Elementary eigenfunctions of FN¹⁵⁺ at E = −2

An electron in ℝ³ has H = −½Δ − 9/r_A − 7/r_B in atomic units, with A and B fixed R apart. In ξ = (r_A+r_B)/R and η = (r_B−r_A)/R, some eigenfunctions are an exponential times a polynomial. At which distances does that happen for axial angular momentum 0 and energy −2? Which levels are these, and what bounds follow at other R?

Bounds are rounded outwards (lower ones down, upper ones up). Slacks come from the printed bounds.

Put p = R and ψ = f(ξ)g(η). Then 2r_Ar_B(H + 2) acts on fg as X + Y, where
X = −(ξ²−1)∂² − 2ξ∂ + p²(ξ²−1) − 16pξ and Y = −(1−η²)∂² + 2η∂ + p²(1−η²) − 2pη,
the last coefficients being R times the charges' sum 16 and difference 2. A solution needs Xf = αf and Yg = −αg. With s = ξ − 1, X acts as follows on the powers of s that multiply e^(−ps):
1 → −14p − 14ps,
s → −2 + (−10p − 2)s − 12ps²,
s² → −8s + (−6p − 6)s² − 10ps³,
s³ → −18s² + (−2p − 12)s³ − 8ps⁴,
s⁴ → −32s³ + (2p − 20)s⁴ − 6ps⁵,
s⁵ → −50s⁴ + (6p − 30)s⁵ − 4ps⁶,
s⁶ → −72s⁵ + (10p − 42)s⁶ − 2ps⁷,
s⁷ → −98s⁶ + (14p − 56)s⁷.
So it keeps polynomials of degree 7. In w = −η − 1, −Y has the same form, and keeps those of degree 0:
1 → 0.

The constant forces α = 0. The leading minors of minus the 8×8 tridiagonal matrix are
14p,
140p²,
840p³ − 504p²,
1680p⁴ − 16128p³ − 6048p²,
−3360p⁵ − 149184p⁴ − 181440p³ − 120960p²,
20160p⁶ + 290304p⁵ + 1451520p⁴ − 2903040p³ − 3628800p²,
−201600p⁷ − 1088640p⁶ + 40642560p⁵ + 142248960p⁴ − 50803200p³ − 152409600p²,
2822400p⁸ − 686859264p⁶ + 9246182400p⁴ − 8534937600p².
The last vanishes, for p ≠ 0, exactly when 25p⁶ − 6084p⁴ + 81900p² − 75600 = 0. That has 3 positive roots. The zeros of f on ξ > 1 and of g on |η| < 1 then say which level it is, by Sturm's theorem, and it is named after its united-atom limit.

p ≈ 0.9983, R₀ in [0.99827, 0.99828], α = 0: f ≈ (ξ+0.82)(ξ−1.18)(ξ−1.91)(ξ−3.11)(ξ−4.83)(ξ−7.20)(ξ−10.64)e^(−pξ) has 6 nodes and g ≈ e^(pη) has no node, so this is 7sσ.
p ≈ 3.639, R₀ in [3.6392, 3.6393], α = 0: f ≈ (ξ+0.95)(ξ+0.72)(ξ−1.05)(ξ−1.26)(ξ−1.65)(ξ−2.25)(ξ−3.15)e^(−pξ) has 5 nodes and g ≈ e^(pη) has no node, so this is 6sσ.
p ≈ 15.14, R₀ in [15.136, 15.137], α = 0: f ≈ (ξ+0.99)(ξ+0.93)(ξ+0.82)(ξ−1.01)(ξ−1.06)(ξ−1.17)(ξ−1.35)e^(−pξ) has 4 nodes and g ≈ e^(pη) has no node, so this is 5sσ.

By the virial theorem the product RE falls along a level as R grows. So (−2)R₀/R is a lower bound at every R < R₀, and an upper bound at every R > R₀. Here it is beside enclosures from long Laguerre and Legendre series with proved tails, the slack being its distance from their nearer end:
level | R | bound | enclosure | slack/(−E)
7sσ | 0.9 | E ≥ −2.219 | [−2.033, −2.032] | 9.1%
7sσ | 1.05 | E ≤ −1.901 | [−1.984, −1.983] | 4.1%
6sσ | 3.5 | E ≥ −2.080 | [−2.018, −2.017] | 3.1%
6sσ | 4 | E ≤ −1.819 | [−1.958, −1.957] | 7.1%
5sσ | 14 | E ≥ −2.163 | [−2.026, −2.025] | 6.8%
5sσ | 16 | E ≤ −1.892 | [−1.983, −1.982] | 4.5%